14 strictly correlated electrons in a dome-shaped dot

In the continuous plane, 14 electrons have a density ρ ∝ (1 − r²/4) for r < 2. Pairs at distance d repel with w = 1/d. V is the least mean repulsion of any plan, a joint distribution of the 14 positions with density ρ.

Bounds on V and on integrals are rounded outwards (lower ones down, upper ones up), and percentages come from the printed numbers unless stated otherwise. The tangent's constant term is rounded down.

For a closed-form bound, project each position stereographically to a unit vector X in three dimensions, with r = 0.94 on the equator. Then 1/d = cc′/|X − X′| for c² = 1.88/(0.8836 + r²). By its tangent in |X − X′|² near 1.45², 1/|X − X′| is at least 0.7064 + 0.328 X·X′. The pair sums are squares of Σc and ΣcX less self-terms, and a mean square is at least the squared mean. With ∫ρc ≥ 13.82, ∫ρc² ≤ 14.31 and |∫ρcX| ≥ 0.72, this gives V ≥ ½[0.7064(13.82² − 14.31) + 0.328(0.72² − 14.31)] ≥ 60.1.

Upper bounds. The mean number N(r) within r is 1, 2, … at r = 0.381, 0.545, 0.674, 0.787, 0.890, 0.988, 1.08, 1.18, 1.27, 1.36, 1.47, 1.58, 1.71. Cut ρ into 2800 thin annuli of equal weight, deal them into 200 equally likely configurations, optimize each one's angles and rotate it at random. Placing electrons at N(r) = t, 1 + t, 2 + t, … for 0 < t < 1 gives V ≤ 69.523, the zigzag t, 2 − t, 2 + t, 4 − t, 4 + t, … gives 69.423, and annealing the deal gives 69.365 (10 s).

Lower bounds. Suppose w ≥ g = u(r) + u(r′) + Σ_{l≤L} K_l(r, r′) cos lθ at all radii and mutual angles θ, where each kernel K_l is positive semidefinite. Summed over all pairs and self-pairs, its term is a sum of squared multipole moments, which average at least those of ρ (zero for l > 0). So V ≥ 13∫ρu + ½∬ρρK₀ − ½Σ∫ρK_l(r, r). A semidefinite program finds g in 20 radial splines, and interval arithmetic checks it everywhere, lowering it slightly where needed. Gaps to the best plan are relative to its repulsion:
L | unknowns | V ≥ | gap | time | g at r = r′ = 1.1
0 | 210 | 47.106 | 32% | 5 s | 0.455
1 | 420 | 60.545 | 13% | 7 s | 0.641 + 0.281 cos θ
2 | 630 | 65.683 | 5.3% | 7 s | 0.752 + 0.441 cos θ + 0.144 cos 2θ
3 | 840 | 67.878 | 2.1% | 8 s | 0.825 + 0.550 cos θ + 0.230 cos 2θ + 0.079 cos 3θ
4 | 1050 | 68.812 | 0.80% | 7 s | 0.876 + 0.632 cos θ + 0.297 cos 2θ + 0.132 cos 3θ + 0.045 cos 4θ
6 | 1470 | 69.287 | 0.11% | 9 s | 0.931 + 0.720 cos θ + 0.370 cos 2θ + 0.191 cos 3θ + 0.091 cos 4θ + 0.037 cos 5θ + 0.010 cos 6θ
8 | 1890 | 69.306 | 0.085% | 11 s | 0.940 + 0.735 cos θ + 0.382 cos 2θ + 0.202 cos 3θ + 0.100 cos 4θ + 0.044 cos 5θ + 0.016 cos 6θ + 0.003 cos 7θ
12 | 2730 | 69.308 | 0.082% | 27 s | 0.940 + 0.735 cos θ + 0.382 cos 2θ + 0.202 cos 3θ + 0.100 cos 4θ + 0.044 cos 5θ + 0.016 cos 6θ + 0.004 cos 7θ
Terms of g under 0.0005 in size are left out.

So 69.308 ≤ V ≤ 69.365. What follows is uncertified. In the best plan, multipole fluctuations account for 3% of the unrounded gap (l = 0), 6% (l = 1), 7% (l = 2), 5% (l = 3), 3% (l = 4), 5% (l = 5) and 2% (l = 6). The rest is any other l, w − g on the plan's pairs, and discretization.

The bound's derivative approximates the Kantorovich potential v = δV/δρ; a trap −v would balance the repulsion. The last three columns are averages over the best plan, for an electron at r and for the count within r:
r | N(r) | ρ | v − v(1.9) | r² × outward force | distance to nearest neighbour | count's variance
0.17 | 0.20 | 2.2 | 7.03 | 0.03 | 0.72 | 0.2
0.29 | 0.58 | 2.2 | 6.88 | 0.15 | 0.71 | 0.2
0.55 | 2.04 | 2.1 | 6.24 | 0.94 | 0.71 | 0.7
0.73 | 3.48 | 1.9 | 5.61 | 2.11 | 0.72 | 0.2
0.88 | 4.90 | 1.8 | 4.97 | 3.59 | 0.74 | 0.3
1 | 6.12 | 1.7 | 4.38 | 5.13 | 0.73 | 0.4
1.1 | 7.19 | 1.6 | 3.86 | 6.58 | 0.76 | 0.4
1.3 | 9.33 | 1.3 | 2.77 | 9.13 | 0.80 | 0.6
1.4 | 10.36 | 1.1 | 2.24 | 10.17 | 0.83 | 0.4
1.6 | 12.19 | 0.80 | 1.25 | 11.72 | 0.90 | 0.6
1.8 | 13.49 | 0.42 | 0.393 | 12.73 | 1.0 | 0.2
1.9 | 13.87 | 0.22 | 0 | 13.02 | 1.1 | 0.1

How closely the rounded series for g follow w at r = r′ = 1.1 (rounded and not yet lowered, they can slightly exceed it):
θ | w | L = 1 | L = 2 | L = 4 | L = 12
15° | 3.482 | 0.912 | 1.303 | 1.860 | 2.184
30° | 1.756 | 0.884 | 1.206 | 1.549 | 1.660
45° | 1.188 | 0.840 | 1.064 | 1.185 | 1.189
60° | 0.909 | 0.782 | 0.901 | 0.889 | 0.905
75° | 0.747 | 0.714 | 0.741 | 0.712 | 0.745
90° | 0.643 | 0.641 | 0.608 | 0.624 | 0.642
105° | 0.573 | 0.568 | 0.513 | 0.571 | 0.573
120° | 0.525 | 0.501 | 0.460 | 0.521 | 0.526
150° | 0.471 | 0.398 | 0.442 | 0.455 | 0.470
180° | 0.455 | 0.360 | 0.455 | 0.454 | 0.453

Each program's dual is a relaxed pair distribution. In any plan 14 + 2⟨Σ_{i<j} cos lθ⟩ is a mean square, but these distributions need to keep it nonnegative only for l ≤ L:
l | L = 1 | L = 2 | L = 4 | L = 12 | plan
1 | 0.4 | 0.1 | 0.3 | 0.3 | 0.3
2 | −162 | 1.4 | 0.4 | 0.7 | 0.6
3 | 52 | −152 | 1.5 | 0.6 | 0.7
4 | 177 | 61 | 7 | 5 | 5
5 | −45 | 31 | −99 | 10 | 8
6 | −129 | 152 | 77 | 4 | 5